Electron capture from Li²⁺ (n = 4) into O⁷⁺ (n = 9)

An electron in ℝ³ has H = −½Δ − 8/r_A − 3/r_B in atomic units, with A and B fixed R apart. In ξ = (r_A+r_B)/R and η = (r_B−r_A)/R, the level 10mδ of OLi¹⁰⁺ has axial angular momentum m = 2, no node in ξ and 7 nodes in η, and 11nδ has one more in η (the names are those of the united atom). How close do their energies E come for 30 ≤ R ≤ 50?

Bounds are rounded outwards (lower ones down, upper ones up). Percentages and the tables' bounds on the gap come from the printed numbers.

A's n = 9 parabolic state with n₁ = 0, n₂ = 6 has E ≈ −32/81 − 3/R − 243/(8R²) − 4131/(16R³), and B's n = 4 state with n₂ = 1 has E ≈ −9/32 − 8/R − 16/R² + 64/R³. To order 1/R these uncertified curves meet at 5/(295/2592) = 43.9, and with all their terms at 38.8. Their combinations have 6 + 1 = 7 or 8 nodes in η.

With E = −2p²/R², 2r_Ar_B(H−E) is the sum of X = −∂(ξ²−1)∂ + 4/(ξ²−1) + p²(ξ²−1) − 11Rξ on ξ > 1 and Y = −∂(1−η²)∂ + 4/(1−η²) + p²(1−η²) − 5Rη on |η| < 1. Both levels use X's lowest eigenvalue α, with Y's eighth or ninth β. Those never coincide, so 10mδ and 11nδ can't cross. As α + β grows with p and vanishes at a level, the level is above a trial energy exactly when α + β > 0 there. On Laguerre and Legendre series, X and Y are diagonal plus a sum of squares. Dropping the squares beyond a cut gives exact floors under α and β, and zeroing the coefficients beyond it gives ceilings.
At R = 38.56 and p = 19.28, 10mδ has α ≤ −342.28 and β ≤ 342.24, so α + β ≤ −0.04, and 11nδ has α ≥ −342.29 and β ≥ 342.33, so α + β ≥ 0.04. In Y, 371.7(1−η²) − 192.8η crests at η = −0.26 with the value 396.7, 54.5 above 10mδ's β ≈ 342.2, so the electron has to tunnel from B to A.

At 38.56, cuts at N Laguerre and L Legendre terms give:
N | L | 10mδ | 11nδ | apart by at least | time
2 | 18 | [−0.719, −0.499] | [−0.714, −0.466] | overlap | 10 ms
2 | 20 | [−0.634, −0.499] | [−0.531, −0.485] | overlap | 10 ms
3 | 23 | [−0.5094, −0.4999] | [−0.5003, −0.4983] | overlap | 10 ms
3 | 26 | [−0.50047, −0.50006] | [−0.50025, −0.49986] | overlap | 10 ms
4 | 29 | [−0.500096, −0.500091] | [−0.499905, −0.499901] | 0.000186 | 10 ms
5 | 32 | [−0.500093, −0.500092] | [−0.499902, −0.499901] | 0.00019 | 20 ms

From 30 to 50 the two trade places. The last column has each one's probability (uncertified) of being on B's side of the crest in Y's potential.
R | 10mδ | 11nδ | gap ≤ | on B
30 | [−0.570, −0.569] | [−0.547, −0.546] | 0.024 | 0.95, 0.08
38.4 | [−0.50100, −0.50099] | [−0.50058, −0.50057] | 0.00043 | 0.94, 0.06
38.5 | [−0.50042, −0.50041] | [−0.50018, −0.50017] | 0.00025 | 0.79, 0.21
38.56 | [−0.5000921, −0.5000920] | [−0.4999015, −0.4999014] | 0.000191 | 0.50, 0.50
38.62 | [−0.49983, −0.49982] | [−0.49959, −0.49958] | 0.00025 | 0.20, 0.80
38.7 | [−0.49951, −0.49950] | [−0.49914, −0.49913] | 0.00038 | 0.06, 0.94
50 | [−0.470, −0.469] | [−0.448, −0.447] | 0.023 | <0.01, >0.99

A table says nothing between its rows, but the product RE falls as R grows, by the virial theorem. So on a stretch [x, y] the gap is at least (y × 11nδ's floor at y − x × 10mδ's ceiling at x)/y. For instance,
on [47.7, 50], (47.7×0.474 − 50×0.448)/50 ≥ 0.00419;
on [45.9, 47.7], (45.9×0.478 − 47.7×0.457)/47.7 ≥ 0.00296;
on [44.5, 45.9], (44.5×0.481 − 45.9×0.464)/45.9 ≥ 0.00232;
on [38.5671, 38.576], (38.5671×0.500057 − 38.576×0.499823)/38.576 ≥ 0.000118;
on [38.5582, 38.5671], (38.5582×0.5001 − 38.5671×0.499867)/38.5671 ≥ 0.000117;
on [38.5492, 38.5582], (38.5492×0.500146 − 38.5582×0.499911)/38.5582 ≥ 0.000118;
on [31, 32.5], (31×0.558 − 32.5×0.53)/32.5 ≥ 0.00224;
on [30, 31], (30×0.569 − 31×0.54)/31 ≥ 0.0106.
61 stretches prove a gap of at least 0.000100, 106 stretches (2.5 s) prove 0.000175, and 185 stretches (4.3 s) prove 0.000187. So the least gap is in [0.000187, 0.000191], which fixes it to 2.1%; its top end is 0.068% of Li²⁺'s n = 4 binding energy.

The slopes of the two series differ by 5/R² − 28.8/R³ − 967/R⁴ = 0.00242 at R = 38.6. With that, Landau–Zener theory (no bound) gives even odds of capture in one passage at the radial speed π(0.000191)²/(2 ln 2 × 0.00242) = 3.4×10⁻⁵.